Ranking eight arrangements of BeHe₂⁶⁺ at R = 1 bohr

Two electrons (three for doublets and quartets) move in the continuum around fixed charges Z = 4, 2 and 2. In atomic units Ĥ is the sum of h = −∇²/2 − ΣZ/r for each electron and the Coulomb energies among the electrons and among the centres. With R = 1, the shapes are:
(a) He(1) and He(2) are each a distance R from Be, at an angle of 30° (C2v, in the yz plane)
(b) He(1) and He(2) are each a distance R from Be, at an angle of 45° (C2v, in the yz plane)
(c) He(1) and He(2) are each a distance R from Be, at an angle of 90° (C2v, in the yz plane)
(d) Be and He(2) are each a distance R from He(1), at an angle of 90° (Cs)
(e) He(1) and He(2) are each a distance R from Be, at an angle of 120° (C2v, in the yz plane)
(f) Be and He(2) are each a distance R from He(1), at an angle of 120° (Cs)
(g) He(1) and He(2) are each a distance R from Be, at an angle of 150° (C2v, in the yz plane)
(h) Be, He(1) and He(2) form an equilateral triangle of side R (C2v, in the yz plane)
How are their lowest singlets, triplets, doublets and quartets ordered?

Bounds are rounded outwards (lower ones down, upper ones up). Widths come from the printed bounds.

Each shape's own Coulomb energy, and certified bounds on its lowest one-electron levels, are:

shape | centres' energy | lower bounds on the levels of h
(a) | 4/0.5176 + 2·8/1 ≈ 23.73 | 1a₁ −12.250, 2a₁ −9.233, 1b₂ −5.973
(b) | 4/0.7654 + 2·8/1 ≈ 21.226 | 1a₁ −12.185, 2a₁ −8.432, 1b₂ −6.275
(c) | 2·8/1 + 4/1.4142 ≈ 18.828 | 1a₁ −12.084, 2a₁ −7.029, 1b₂ −6.744
(d) | 4/1 + 8/1 + 8/1.4142 ≈ 17.657 | 1a′ −11.522, 2a′ −7.646, 3a′ −5.894
(e) | 2·8/1 + 4/1.732 ≈ 18.309 | 1a₁ −12.053, 1b₂ −6.841, 2a₁ −6.509
(f) | 4/1 + 8/1 + 8/1.732 ≈ 16.619 | 1a′ −11.277, 2a′ −7.501, 3a′ −5.511
(g) | 2·8/1 + 4/1.9319 ≈ 18.071 | 1a₁ −12.034, 1b₂ −6.880, 2a₁ −6.171
(h) | 4/1 + 2·8/1 = 20 | 1a₁ −12.141, 2a₁ −7.839, 1b₂ −6.505

The electrons' repulsion is positive, so filling those levels gives a lower bound, called bare. Bazley's bound restores part of the repulsion, by the Cauchy–Schwarz inequality 1/r₁₂ ≥ (Q r₁₂ Q)⁻¹ on a set Q of orbital pairs. Correlated Gaussians give the upper bound. If that lies below Bazley's bound ρ on the next level of the same symmetry (or a later one, if several are treated together), their residual, weighted by the inverse kinetic energy, gives a third lower bound (Temple and Lehmann). The lowest singlet has no node and so is totally symmetric, while for other spins the lower bounds are taken over every symmetry and Gaussians are tried in the likeliest. The leading configurations' weights are uncertified. Energies below include the centres' own, unrounded. Each enclosure's width is divided by the difference between the table's highest and lowest upper bounds, and braces group overlapping enclosures.

singlet | lowest found | bare | Bazley | best enclosure | width
(a) | ¹A₁ (1a₁)² 95% | −0.773 | 1.138 | [1.2807705, 1.2808185] | 0.00097%
(b) | ¹A₁ (1a₁)² 96% | −3.144 | −1.136 | [−0.9649997, −0.9649648] | 0.00071%
(c) | ¹A₁ (1a₁)² 97% | −5.340 | −3.266 | [−3.0530250, −3.0530084] | 0.00034%
(d) | ¹A′ (1a′)² 96% | −5.388 | −3.329 | [−3.1304429, −3.1303427] | 0.0020%
(e) | ¹A₁ (1a₁)² 98% | −5.797 | −3.678 | [−3.4796742, −3.4796601] | 0.00028%
(f) | ¹A′ (1a′)² 96% | −5.936 | −3.879 | [−3.6216089, −3.6215381] | 0.0014%
(g) | ¹A₁ (1a₁)² 98% | −5.998 | −3.854 | [−3.6689491, −3.6689034] | 0.00092%
(h) | ¹A₁ (1a₁)² 97% | −4.282 | −2.234 | [−2.0471442, −2.0471114] | 0.00066%

So (g) < (f) < (e) < (d) < (c) < (h) < (b) < (a), with (g) the lowest of these by at least 0.0472945. Of 28 comparisons with the upper bounds, the bare bounds settle 10, Bazley's 24 and the best 28. Without the centres' energy the order is (a) < (b) < (h) < (c) < (e) < (g) < (d) < (f).

triplet | lowest found | bare | Bazley | best enclosure | width
(a) | ³A₁ 1a₁ 2a₁ over 99% | 2.244 | 3.257 | [3.2772017, 3.2772287] | 0.00060%
(b) | ³A₁ 1a₁ 2a₁ over 99% | 0.609 | 1.623 | [1.6476349, 1.6476834] | 0.0011%
(c) | ³A₁ 1a₁ 2a₁ over 99% | −0.285 | 0.700 | [0.733085, 0.733206] | 0.0027%
(d) | ³A′ 1a′ 2a′ 99% | −1.512 | −0.596 | [−0.567624, −0.567217] | 0.0091%
(e) | ³B₂ 1a₁ 1b₂ over 99% | −0.585 | 0.408 | [0.4355574, 0.4356323] | 0.0017%
(f) | ³A′ 1a′ 2a′ 99% | −2.160 | −1.295 | [−1.218851, −1.218539] | 0.0069%
(g) | ³B₂ 1a₁ 1b₂ over 99% | −0.844 | 0.162 | [0.1803698, 0.1804199] | 0.0011%
(h) | ³A₁ 1a₁ 2a₁ over 99% | 0.020 | 1.032 | [1.0549310, 1.0549998] | 0.0015%

So (f) < (d) < (g) < (e) < (c) < (h) < (b) < (a), with (f) the lowest of these by at least 0.650915. Of 28 comparisons with the upper bounds, the bare bounds settle 17, Bazley's 28 and the best 28. Without the centres' energy the order is (a) < (b) < (h) < (d) < (c) < (g) < (e) < (f).

doublet | lowest found | bare | Bazley | best enclosure | width
(a) | ²A₁ | −10.006 | −5.813 | [−5.6100, −5.5680] | 1.5%
(b) | ²A₁ | −11.576 | −7.373 | [−7.12745, −7.12108] | 0.23%
(e) | ²B₂ | −12.638 | −8.522 | [−8.3104, −8.2797] | 1.1%
(h) | ²A₁ | −12.121 | −7.928 | [−7.67562, −7.66813] | 0.28%

No doublet was sought for (c), (d), (f) or (g). For the others (e) < (h) < (b) < (a), with (e) the lowest of these by at least 0.60408. Of 6 comparisons with the upper bounds, the bare bounds settle 0, Bazley's 6 and the best 6. Without the centres' energy the order is (a) < (b) < (h) < (e).

quartet | lowest found | bare | Bazley | best enclosure | width
(a) | ⁴B₂ | −3.729 | −0.783 | [−0.783, −0.7183] | 1.8%
(b) | ⁴B₂ | −5.666 | −2.744 | [−2.6981, −2.6847] | 0.36%
(e) | ⁴B₂ | −7.094 | −4.452 | [−4.4426, −4.4034] | 1.1%
(h) | ⁴B₂ | −6.485 | −3.640 | [−3.6003, −3.5633] | 1.0%

No quartet was sought for (c), (d), (f) or (g). For the others (e) < (h) < (b) < (a), with (e) the lowest of these by at least 0.8031. Of 6 comparisons with the upper bounds, the bare bounds settle 1, Bazley's 6 and the best 6. Without the centres' energy the order is (a) < (b) < (h) < (e).